Lowest level of a polyomino of 13 squares with free and repulsive walls

· · A · B
· C D E F
G H I J ·
K L M · ·

In the union of these 13 unit squares, a particle has the energy ∫|∇ψ|² + ∮αψ², so that ∂ψ/∂n + αψ = 0 on the boundary. Here α = 0.5 along the top of G and the left of B; and α = 0 (free, or Neumann) on every other wall. Bound the lowest eigenvalue λ, in the continuum. Also bound s = ∫ψ² over the walls with α = 0.5, for the normalized ground state.

Bounds are rounded outwards (lower ones down, upper ones up). Gaps and the bounds on s come from the printed numbers.

A constant ψ gives λ ≤ (0.5×2)/13 = 1/13. Along a straight run of squares, the energy per unit probability is at least the lowest level of an interval with the same length and end coefficients.

direction | runs | length | α at the ends | level ≥
along x | A | 1 | 0, 0 | 0
along x | B | 1 | 0, 0.5 | 0.4267
along x | CDEF, GHIJ | 4 | 0, 0 | 0
along x | KLM | 3 | 0, 0 | 0
along y | ADIM | 4 | 0, 0 | 0
along y | BF, EJ | 2 | 0, 0 | 0
along y | CHL | 3 | 0, 0 | 0
along y | GK | 2 | 0, 0.5 | 0.1850

No square's two runs are cheaper than A's, so slicing gives only λ ≥ 0.

From above, try a piecewise bilinear ψ with these corner values:

 ·  · 20 20 10 14
 · 19 19 19 15 15
13 17 19 19 18 16
18 18 19 20 19  ·
19 19 20 20  ·  ·

Summed over A to M, ∫|∇ψ|² = (6 + 94 + 16 + 0 + 60 + 34 + 94 + 16 + 4 + 12 + 6 + 12 + 4)/6 = 179/3 and ∫ψ² = (13692 + 6604 + 12328 + 12996 + 11370 + 9232 + 9844 + 11998 + 13342 + 13002 + 12324 + 13002 + 14044)/36 = 76889/18. The integral of ψ² is 1154/3 where α = 0.5. So λ ≤ 4536/76889 ≤ 0.05900.

Hersch's method gives each shared edge its own number p, and adds p∫ψ² over that edge to the energy on one side and −p∫ψ² on the other, which changes nothing in total. Each square then separates into intervals with these Robin coefficients at their ends (α at walls), and λ is at least the lowest square's level. The table gives each interval's two coefficients and its ground state, with rounded constants and coordinates measured within the square, and adds up the exact levels, each rounded down.

square | x ends: ground state | y ends: ground state | level ≥
A | (0, 0): 1 | (0.051, 0): cos(0.224(1−y)) | 0.0501
B | (0.5, 0): cos(0.653(1−x)) | (−0.335, 0): cosh(0.613(1−y)) | 0.4267 − 0.3760 = 0.0507
C | (0, −0.031): cosh(0.177x) | (0.084, 0): cos(0.286(1−y)) | −0.0314 + 0.0816 = 0.0502
D | (0.031, 0.072): cos(0.319x − 0.097) | (0, −0.051): cosh(0.228y) | 0.1017 − 0.0519 = 0.0498
E | (−0.072, 0.231): cos(0.368x + 0.19) | (−0.082, 0): cosh(0.290(1−y)) | 0.1351 − 0.0843 = 0.0508
F | (−0.231, 0): cosh(0.500(1−x)) | (0, 0.335): cos(0.548y) | −0.2500 + 0.3007 = 0.0507
G | (0, −0.233): cosh(0.502x) | (−0.104, 0.5): cos(0.551y + 0.19) | −0.2523 + 0.3031 = 0.0508
H | (0.233, −0.029): cos(0.430x − 0.50) | (−0.048, −0.084): cosh(0.366y − 0.13) | 0.1845 − 0.1339 = 0.0506
I | (0.029, 0.029): cos(0.240x − 0.12) | (−0.007, 0): cosh(0.0838(1−y)) | 0.0577 − 0.0071 = 0.0506
J | (−0.029, 0): cosh(0.171(1−x)) | (0, 0.082): cos(0.283y) | −0.0293 + 0.0798 = 0.0505
K | (0, −0.049): cosh(0.223x) | (0, 0.104): cos(0.317y) | −0.0499 + 0.1004 = 0.0505
L | (0.049, −0.044): cos(0.0533x − 0.74) | (0, 0.048): cos(0.217y) | 0.0028 + 0.0472 = 0.0500
M | (0.044, 0): cos(0.208(1−x)) | (0, 0.007): cos(0.0836y) | 0.0433 + 0.0069 = 0.0502

Hence λ ≥ 0.0498, set by D. Subdividing tightens this. Each row below uses the optimal p on its grid for the lower bound, and Rayleigh–Ritz with piecewise biquadratic functions for the upper one. Graded parts grow as 1:3:5:… from both ends.

parts per side | numbers p | functions | lower | upper | gap/upper | time
1 | 16 | 73 | 0.0504 | 0.0544 | 7.4% | 10 ms
2 equal | 84 | 249 | 0.0521 | 0.0539 | 3.3% | 30 ms
4 graded | 376 | 913 | 0.05308 | 0.05359 | 0.95% | 50 ms
8 graded | 1584 | 3489 | 0.05340 | 0.05354 | 0.26% | 0.2 s
16 graded | 6496 | 13633 | 0.053491 | 0.053526 | 0.065% | 0.9 s

If α = 0.5 is changed to β, the old ground state shows that the new level is at most 0.053526 + (β − 0.5)s.

β | lower | upper | hence
0.25 | 0.031518 | 0.031539 | s ≤ 0.0881
0.45 | 0.049623 | 0.049675 | s ≤ 0.0781
0.55 | 0.057089 | 0.057158 | s ≥ 0.0712
0.75 | 0.06969 | 0.06981 | s ≥ 0.0646

The best biquadratic trial state has s = 0.0748, with 60.3% along the top of G and 39.7% along the left of B.